A spin glass with unequal bonds on the triangular lattice, repeating every 9 sites

The infinite triangular lattice consists of the integer points (x, y), with metric R² = x² + xy + y². Spins σ = ±1 have H = −Σ J σσ′, with bonds on the pairs at R² = 1. The couplings have periods (3,0) and (0,3). Counting x from 0 along each row, the rows y = 0 to 2 of a cell are abc, def, ghi. Two letters name a bond, which may cross into the next cell. Unless listed, J = 1.

Sample 1: J = −1 on ab, bd, ce, ci, df, di, hi; J = −2 on ah; J = 2 on fh, fi, gh, gi; J = −3 on af, bh, cf, de; J = 3 on bi, cg, eg.
Sample 2: J = −1 on ad, bd, bi; J = −2 on ag, df; J = 2 on ac, fh; J = −3 on be; J = 3 on ab, ah, bc, bh, cg, dg, di, eg, gh.
Sample 3: J = −1 on bi, de, eg, hi; J = −2 on ag; J = 2 on df, fi; J = −3 on ci, eh, fh; J = 3 on ac, ad.
Sample 4: J = −1 on bh, ef, gh; J = −2 on di; J = 2 on bc, be, df, eh, fi, gi; J = −3 on fh; J = 3 on ab, ac, ad, cg, hi.

Bound each sample's ground-state energy per cell, E₀, over all configurations of the infinite lattice.

Per cell, E = −S + 2W, where S is the sum of the strengths |J|, and W is that sum over the broken (positive) terms. A loop with a negative product of J is frustrated: it must break a bond. If such loops are weighted so that those through each term add to at most its strength, their total weight is at most W. Those tried here repeat no letter, and loops must close in the infinite lattice.

Sample 1 has S = 46. Its shortest candidates have 3 terms (abh, agh, bce, bci, cgi, deg, dgi, fhi), and the best weights give W ≥ 6. Breaking ab, ag, bc, ci, dg, hi in every cell would pay for these, but gives adbh no break. Allowing up to 4, 5 terms (22, 46 candidates) gives 15/2, 8.
The certificate puts weight 1 on agh, abh, bce, cgi, deg, bhfi, dfhi, bhefi. So E₀ ≥ −46 + 2·8 = −30.
Setting σ = +1 only on a, d, f, i, and reversing all spins with each step of (3,0) or (0,3), breaks ah, ce, ci, dg, ef, fh, so W = 8 and E₀ = −30. The shortest loops proved 75% of W. A ground state can break terms with spare strength only at zero density, and here these are ac, ad, af, bd, bi, cf, cg, de, eg, gh, gi.

Sample 2 has S = 51. Its shortest candidates have 3 terms (acg, agh, bce, bci, bhi, dfi), and the best weights give W ≥ 5. Breaking ag, bi, ce, fi in every cell would pay for these, but gives bcfe no break. Allowing up to 4 terms (18 candidates) gives 7.
The certificate puts weight 2 on agh; 1 on bci, bce, dfi, bcfe, dfhi. So E₀ ≥ −51 + 2·7 = −37.
Setting σ = +1 only on a, b, i, and reversing all spins with each step of (3,0) or (0,3), breaks ag, bc, fi, hi, so W = 7 and E₀ = −37. The shortest loops proved 71% of W. Strength is spare on ab, ac, ad, af, ah, bd, be, bh, cg, de, dg, di, eg, eh, fh, gh, gi.

Sample 3 has S = 40. Its shortest candidates have 3 terms (acg, agh, bde, cgi), and the best weights give W ≥ 3. Breaking ah, bd, cg in every cell would pay for these, but gives abed no break. Allowing up to 4 terms (12 candidates) gives 4.
The certificate puts weight 1 on bde, cgi, ageh, abhg. So E₀ ≥ −40 + 2·4 = −32.
Setting σ = +1 only on h, and reversing all spins with each step of (0,3), breaks cg, de, eg, gh, so W = 4 and E₀ = −32. The shortest loops proved 75% of W. Strength is spare on ac, ad, af, bc, bi, ce, cf, ci, df, dg, di, ef, eh, fh, fi, hi.

Sample 4 has S = 46. Its shortest candidates have 3 terms (abh, agh, bhi, cef, dfi, dgi, egh, fhi), and the best weights give W ≥ 6. Breaking bh, ce, dg, fi, gh in every cell would pay for these, but gives bcfe no break. Allowing up to 4, 5 terms (20, 46 candidates) gives 15/2, 8.
The certificate puts weight 2 on fhi; 1 on agh, bhi, dgi, bcfe, degi, acehf. So E₀ ≥ −46 + 2·8 = −30.
Setting σ = +1 on the whole cell breaks bh, di, ef, fh, gh, so W = 8 and E₀ = −30. The shortest loops proved 75% of W. Strength is spare on ab, ac, ad, bc, bd, be, cg, ci, df, eh.

All this took 0.09 s.